The mean radius and kinetic energy of a donor at the centre of a harmonic dot, for l = 2

One particle moves in the 3D continuum with H = −½∇² + V, where V = −1/r + 2r². Its lowest state with angular momentum l = 2 is ψ, with energy E₀. Enclose the mean radius ⟨r⟩ and the kinetic energy ⟨T⟩, using trial functions that are r² exp(−κr) times a polynomial of n terms. Bounds are rounded outwards. Widths are taken from the printed bounds; other table entries, intermediate steps and diagnostics use unrounded values.

The bound τ is rounded up, except where it multiplies another number. The table's energies E and the margin after “within” are rounded up too.

As r² is convex in 1/r, it lies above its tangent at r = 4/3, 16/3 − 128/(27r). So V ≥ 32/3 − 283/(27r), and the second l = 2 level is at least β = 32/3 − (283/27)²/32 = 168743/23328 ≈ 7.233.

Take the radial trial function φ = (1 − 10r)g, with g = r² exp(−11r/3). Averages over the density g²r² are [rᵏ] = (k + 6)!/(720×(22/3)ᵏ). Hφ = hg, with h = 40/r − 2581/18 + 605r/9 + 2r² − 20r³. The squared norm is 1 − 210/11 + 12600/121 = 10411/121, while [(1 − 10r)h] ≈ 440/9 − 9781/18 + 47285/33 − 84448/121 − 68040/1331 + 348.5418 ≈ 537.884 and [h²] ≈ 3475.91. So E ≈ 6.2515, which before rounding leaves the variance σ² ≈ 1.3174. By Temple and Eckart, φ's angle to ψ has tan θ ≤ τ = σ/(β − E) = 1.1478/0.98204 ≈ 1.169.

A small angle alone does not bound an unbounded A. But expanding ⟨ψ|A|φ⟩ about either state shows that their means differ by at most τ(Δ + Δ_ψ), where Δ and Δ_ψ are the standard deviations of A in φ and ψ. For A = r, φ has ⟨A⟩ = 287301/229042 ≈ 1.254 and ⟨A²⟩ ≈ 1.7405, so Δ = 0.4087. The gap limits ψ's spread: Aψ's excited part has the energy ½⟨A′²⟩, so Δ_ψ² ≤ ⟨A′²⟩/(2(β − E)) ≤ 0.7136². So ⟨A⟩ ≤ 1.254 + 1.169×(0.4087 + 0.7136) < 2.567. From below, A ≥ 0 is enough (Weinhold): ⟨A⟩ ≥ ⟨ψ|A|φ⟩²/1.254 ≥ (1.254 − 1.169×0.4087)²/(1.254(1 + τ²)) ≈ 0.2032.

Take A = T. For l = 2, the kinetic energy T obeys T/2 − 1/r ≥ −1/9, so T ≤ 2(H + 1/9). The error δ = φ − ψ cos θ has ‖δ‖² ≤ τ²/(1 + τ²) = 0.5774 and, by Temple, ⟨δ|H − E₀|δ⟩ = E − E₀ ≤ σ²/(β − E) = 1.342. So ⟨δ|T|δ⟩ ≤ 2(1.34 + 0.577×6.363) ≈ 10.1. In φ, ⟨A⟩ = 686191/187398 ≈ 3.662, and since √⟨A⟩ is a norm, cos θ √⟨A⟩ in ψ is within 3.17 of 1.914. That gives [0.0, 61.1].

Each row takes the round κ with the least τ, in a range set by a numerical estimate of ⟨r⟩, with round coefficients up to n = 2 and Ritz vectors beyond, all evaluated in exact rationals. The times leave out the search:
n | κ | ms | E | σ | τ | ⟨r⟩ in φ | in ψ | ⟨T⟩ in φ | in ψ
1 | 8/3 | 0.5 | 6.60417 | 2.22 | 3.52 | 1.312 | [0.00, 6.20] | 3.556 | [0, 690]
2 | 11/3 | 0.6 | 6.25146 | 1.15 | 1.17 | 1.254 | [0.20, 2.57] | 3.662 | [0.0, 61.1]
3 | 9/2 | 1 | 6.17115 | 0.671 | 0.632 | 1.248 | [0.58, 1.92] | 3.654 | [0.0, 22.6]
4 | 11/3 | 2 | 6.14779 | 0.483 | 0.445 | 1.242 | [0.78, 1.71] | 3.690 | [0.1, 14.7]
6 | 5 | 2 | 6.13419 | 0.150 | 0.137 | 1.236 | [1.12, 1.38] | 3.725 | [1.99, 6.12]
8 | 5 | 4 | 6.13325 | 0.0501 | 0.0456 | 1.235 | [1.201, 1.282] | 3.729 | [3.08, 4.45]
12 | 17/2 | 7 | 6.13318 | 0.00365 | 0.00333 | 1.2353 | [1.2329, 1.2387] | 3.729 | [3.679, 3.779]

The last intervals are 0.47% and 2.7% of their middles wide. Finite differences (uncertified) give ⟨r⟩ = 1.235 and ⟨T⟩ = 3.729, and the rest of the spectrum from 10.2, so β keeps 27% of the gap. The worked φ's true tan θ is 0.12, against 1.2. For ⟨r⟩, the true Δ_ψ is 0.343, against the last row's bound of 0.675.